A sum of squares for three coupled anharmonic coordinates

(a) A particle in three dimensions has H = −∇² + V with V = x⁴/4 + x²y²/4 + 2y⁴ − xz/4 + z²/2 (ħ²/2m = 1). E₀ is its lowest energy. Enclose E₀ between a sum of squares and a Gaussian.
(b) As in (a), with V = x⁴/4 + x²y²/4 + 2y⁴ − xz/2 + z²/2.
(c) As in (a), with V = x⁴/4 + x²y²/4 + 2y⁴ − xz + z²/2.

Bounds are rounded outwards (lower ones down, upper ones up). Gaps and percentages come from the rounded numbers as printed.

(a) For any real vector field W, H = ΣAᵢ†Aᵢ + U with Aᵢ = ∂ᵢ + Wᵢ and U = V + div W − |W|². So E₀ ≥ min U.

W = (2x/3, 2y/3, 2z/3) has div W = 2 and |W|² = 4x²/9 + 4y²/9 + 4z²/9, so
  U = x⁴/4 + x²y²/4 + 2y⁴ − 4x²/9 − xz/4 − 4y²/9 + z²/18 + 2
    = (1/4)(x² + y²/2 − 14/9)² + (31/16)(y² − 4/279)² + (1/3)(x − 3z/8)² + 5z²/576 + 3502/2511
and E₀ ≥ 3502/2511 > 1.394.

W = (3x/5, 7y/5, 3z/5) has div W = 13/5 and |W|² = 9x²/25 + 49y²/25 + 9z²/25, so
  U = x⁴/4 + x²y²/4 + 2y⁴ − 9x²/25 − xz/4 − 49y²/25 + 7z²/50 + 13/5
    = (1/4)(x² + y²/2 − 51/50)² + (31/16)(y² − 11/25)² + (3/20)(x − 5z/6)² + 43z²/1200 + 1228/625
and E₀ ≥ 1228/625 > 1.964.

W = (2x/3 − z/12, 4y/3, 2z/3 − x/12) has div W = 8/3 and |W|² = 65x²/144 − 2xz/9 + 16y²/9 + 65z²/144, so
  U = x⁴/4 + x²y²/4 + 2y⁴ − 65x²/144 − xz/36 − 16y²/9 + 7z²/144 + 8/3
    = (1/4)(x² + y²/2 − 41/45)² + (31/16)(y² − 2/5)² + (1/240)(x − 10z/3)² + z²/432 + 4352/2025
and E₀ ≥ 4352/2025 > 2.149.

Upper bound. Let ψ² be Gaussian with covariance C = [[α, 0, κ], [0, β, 0], [κ, 0, δ]] and mean 0, so that its kinetic energy is tr C⁻¹/4. Here ⟨V⟩ = 3α²/4 + αβ/4 + 6β² − κ/4 + δ/2. With α = 1/2, β = 1/4, δ = 3/4 and κ = 0, E₀ ≤ (1/2 + 1 + 1/3) + (3/16 + 1/32 + 3/8 + 3/8) = 269/96 < 2.803.

So 2.149 ≤ E₀ ≤ 2.803, a gap of 24% of the zero-point energy (2.74). Numerically (uncertified) E₀ ≈ 2.7432. On the same scale the lower bounds 1.394, 1.964 and 2.149 miss it by 49%, 28% and 22%, and the upper by 2.2%.

(b) W = (x/2, y/2, z/2) has div W = 3/2 and |W|² = x²/4 + y²/4 + z²/4, so
  U = x⁴/4 + x²y²/4 + 2y⁴ − x²/4 − xz/2 − y²/4 + z²/4 + 3/2
    = (1/4)(x² + y²/2 − 1)² + 31y⁴/16 + (1/4)(x − z)² + 5/4
and E₀ ≥ 5/4 = 1.25.

W = (x/2, 3y/2, z/2) has div W = 5/2 and |W|² = x²/4 + 9y²/4 + z²/4, so
  U = x⁴/4 + x²y²/4 + 2y⁴ − x²/4 − xz/2 − 9y²/4 + z²/4 + 5/2
    = (1/4)(x² + y²/2 − 1)² + (31/16)(y² − 16/31)² + (1/4)(x − z)² + 215/124
and E₀ ≥ 215/124 > 1.73.

W = (2x/3 − z/6, 4y/3, 2z/3 − x/6) has div W = 8/3 and |W|² = 17x²/36 − 4xz/9 + 16y²/9 + 17z²/36, so
  U = x⁴/4 + x²y²/4 + 2y⁴ − 17x²/36 − xz/18 − 16y²/9 + z²/36 + 8/3
    = (1/4)(x² + y²/2 − 37/36)² + (31/16)(y² − 73/186)² + (1/24)(x − 2z/3)² + z²/108 + 10567/5022
and E₀ ≥ 10567/5022 > 2.10.

Upper bound. Here ⟨V⟩ = 3α²/4 + αβ/4 + 6β² − κ/2 + δ/2. With α = 1/2, β = 1/4, δ = 3/4 and κ = 1/8, E₀ ≤ (12/23 + 1 + 8/23) + (3/16 + 1/32 + 3/8 − 1/16 + 3/8) = 2043/736 < 2.78.

So 2.10 ≤ E₀ ≤ 2.78, a gap of 25% of the zero-point energy (2.73). Numerically (uncertified) E₀ ≈ 2.719. On the same scale the lower bounds 1.25, 1.73 and 2.10 miss it by 54%, 36% and 23%, and the upper by 2.2%.

(c) W = (x/3, y/3, z/3) has div W = 1 and |W|² = x²/9 + y²/9 + z²/9, so
  U = x⁴/4 + x²y²/4 + 2y⁴ − x²/9 − xz − y²/9 + 7z²/18 + 1
    = (1/4)(x² + y²/2 − 14/9)² + (31/16)(y² − 4/279)² + (2/3)(x − 3z/4)² + y²/3 + z²/72 + 991/2511
and E₀ ≥ 991/2511 > 0.39.

W = (x/2, 3y/2, z/4) has div W = 9/4 and |W|² = x²/4 + 9y²/4 + z²/16, so
  U = x⁴/4 + x²y²/4 + 2y⁴ − x²/4 − xz − 9y²/4 + 7z²/16 + 9/4
    = (1/4)(x² + y²/2 − 23/14)² + (31/16)(y² − 103/217)² + (4/7)(x − 7z/8)² + 6919/6076
and E₀ ≥ 6919/6076 > 1.13.

W = (3x/4 − 3z/8, 11y/8, 9z/16 − 3x/8) has div W = 43/16 and |W|² = 45x²/64 − 63xz/64 + 121y²/64 + 117z²/256, so
  U = x⁴/4 + x²y²/4 + 2y⁴ − 45x²/64 − xz/64 − 121y²/64 + 11z²/256 + 43/16
    = (1/4)(x² + y²/2 − 233/160)² + (31/16)(y² − 1009/2480)² + (1/40)(x − 5z/16)² + y²/20 + 83z²/2048 + 72877/39680
and E₀ ≥ 72877/39680 > 1.83.

Upper bound. Here ⟨V⟩ = 3α²/4 + αβ/4 + 6β² − κ + δ/2. With α = 3/5, β = 3/10, δ = 4/5 and κ = 1/5, E₀ ≤ (5/11 + 5/6 + 15/44) + (27/100 + 9/200 + 27/50 − 1/5 + 2/5) = 17713/6600 < 2.69.

So 1.83 ≤ E₀ ≤ 2.69, a gap of 30% of the zero-point energy (2.85). Numerically (uncertified) E₀ ≈ 2.604. On the same scale the lower bounds 0.39, 1.13 and 1.83 miss it by 78%, 52% and 27%, and the upper by 3.0%.